Bottom of the lowest band, from local energies, in a rectangular lattice with plane group pg

A particle in the infinite continuum has H = −∇² + V, where

V = −1.5 C₁ + 2 C₂ + 1.5 C₃
C₁ = sin x sin y
C₂ = sin x cos y
C₃ = cos x cos 2y

The coordinates are the phases bᵢ·r of the cell's reciprocal basis, so ∇² = ∂x² + 0.5∂y², with energies in units of ħ²b₁²/2m. Reciprocal vectors G = (h, j) have integer entries, and |G|² = h² + 0.5j². Bound the least energy E₀, which is measured from V's mean.

Bounds are rounded outwards (lower ones down, upper ones up). Percentages come from the printed numbers.

Term by term V ≥ −(1.5×1 + 2×1 + 1.5×1) = −5, and subdividing the cell proves V ≥ v = −2.67. To improve on E₀ ≥ −2.67, write H = (∇ + ∇S)†·(∇ + ∇S) + ε, with S real and periodic. Here ε = V + ∇²S − |∇S|² is the local energy of exp(−S). The first term is nonnegative and annihilates exp(−S), so min ε ≤ E₀ ≤ max ε (Barta).

Build S from C₁, C₂ and C₃. Each symmetrized wave C below has −∇²C = tC, so its coefficient in ∇Cᵢ·∇Cⱼ is that in CᵢCⱼ times (tᵢ + tⱼ − t)/2.

wave | t | size at most
C₁ | 1.5 | 1
C₂ | 1.5 | 1
C₃ | 3 | 1
C₄ = cos 2y | 2 | 1
C₅ = sin 2y | 2 | 1
C₆ = cos 2x | 4 | 1
C₇ = sin 2x sin y | 4.5 | 1
C₈ = sin 2x cos y | 4.5 | 1
C₉ = cos 2x cos 2y | 6 | 1
C₁₀ = cos 2x sin 2y | 6 | 1
C₁₁ = cos 4y | 8 | 1
C₁₂ = sin 2x sin 3y | 8.5 | 1
C₁₃ = sin 2x cos 3y | 8.5 | 1
C₁₄ = cos 2x cos 4y | 12 | 1

C₁² = 1/4 − (1/4) C₄ − (1/4) C₆ + (1/4) C₉, so |∇C₁|² = 3/8 − (1/8) C₄ + (1/8) C₆ − (3/8) C₉
C₁C₂ = (1/4) C₅ − (1/4) C₁₀, so ∇C₁·∇C₂ = (1/8) C₅ + (3/8) C₁₀
C₁C₃ = −(1/4) C₇ + (1/4) C₁₂, so ∇C₁·∇C₃ = −(1/2) C₁₂
C₂² = 1/4 + (1/4) C₄ − (1/4) C₆ − (1/4) C₉, so |∇C₂|² = 3/8 + (1/8) C₄ + (1/8) C₆ + (3/8) C₉
C₂C₃ = (1/4) C₈ + (1/4) C₁₃, so ∇C₂·∇C₃ = −(1/2) C₁₃
C₃² = 1/4 + (1/4) C₆ + (1/4) C₁₁ + (1/4) C₁₄, so |∇C₃|² = 3/4 + (1/4) C₆ − (1/4) C₁₁ − (3/4) C₁₄

For S = s₁C₁ + s₂C₂ + s₃C₃, ε has mean −0.375 s₁² − 0.375 s₂² − 0.75 s₃², and its terms include C₁ times −1.5 − 1.5 s₁, C₂ times 2 − 1.5 s₂ and C₃ times 1.5 − 3 s₃.

The coefficients −1, 4/3 and 0.5 would make ∇²S cancel V. Tuned for a term-by-term estimate, S = −0.5 C₁ + 0.5 C₂ + 0.5 C₃ gives
ε = −0.375 − 0.75 C₁ + 1.25 C₂ + 0.0625 C₅ − 0.125 C₆ + 0.1875 C₁₀ + 0.0625 C₁₁ − 0.25 C₁₂ + 0.25 C₁₃ + 0.1875 C₁₄.
The waves add up to at most 3.1250 in size, so E₀ ≥ −3.500, which is no better than v.

Tuned for the true minimum, S = −0.58 C₁ + 0.63 C₂ + 0.32 C₃ gives
ε = −0.3517875 − 0.63 C₁ + 1.055 C₂ + 0.54 C₃ − 0.0075625 C₄ + 0.09135 C₅ − 0.1172625 C₆ − 0.0226875 C₉ + 0.27405 C₁₀ + 0.0256 C₁₁ − 0.1856 C₁₂ + 0.2016 C₁₃ + 0.0768 C₁₄.
At (π/2, π), ε ≈ −1.326, and subdivision proves −1.347 ≤ ε ≤ 1.27 everywhere.

Since min ε is concave in S, it can be maximized numerically, and then proved by subdivision. The listed waves join S in order of their terms' sizes in the last ε above. The shortfall is measured from the upper end of −0.9591 ≤ E₀ ≤ −0.9590, which Ritz's method and a Schur complement give in 422 fully symmetric functions (the ground state is positive, so it has that symmetry).

waves in S | rounded coefficients of C₁, C₂, C₃ | E₀ ≥ | relative shortfall | time
C₁, C₂ and C₃ | −0.58, 0.63, 0.32 | −1.347 | 40% | 58 ms
+ C₁₀, C₁₃ | −0.62, 0.85, 0.35 | −1.233 | 29% | 53 ms
+ C₅, C₆, C₁₂ | −0.69, 0.89, 0.38 | −1.117 | 16% | 86 ms
+ C₄, C₇, C₈, C₉, C₁₁, C₁₄ | −0.68, 0.94, 0.38 | −1.080 | 13% | 0.1 s
+ 14 more from the previous row's ε | −0.76, 1.0, 0.41 | −1.002 | 4.5% | 0.3 s

Add one wave to C₁, C₂ and C₃ and optimize again, for six of the eleven others. C₅ with a rounded coefficient of 0.063 gives E₀ ≥ −1.252 (removing 24% of the shortfall), C₆ with −0.042 gives −1.255 (24%), C₁₀ with 0.049 gives −1.243 (27%), C₁₂ with 0.0053 gives −1.336 (2.8%), C₁₃ with 0.0058 gives −1.335 (3.1%) and C₁₄ with 0.0095 gives −1.315 (8.2%).

Second-order perturbation theory gives −1.5²×(1/4)/1.5 − 2²×(1/4)/1.5 − 1.5²×(1/4)/3 ≈ −1.229, which is provably too low, by about 28% of |E₀|.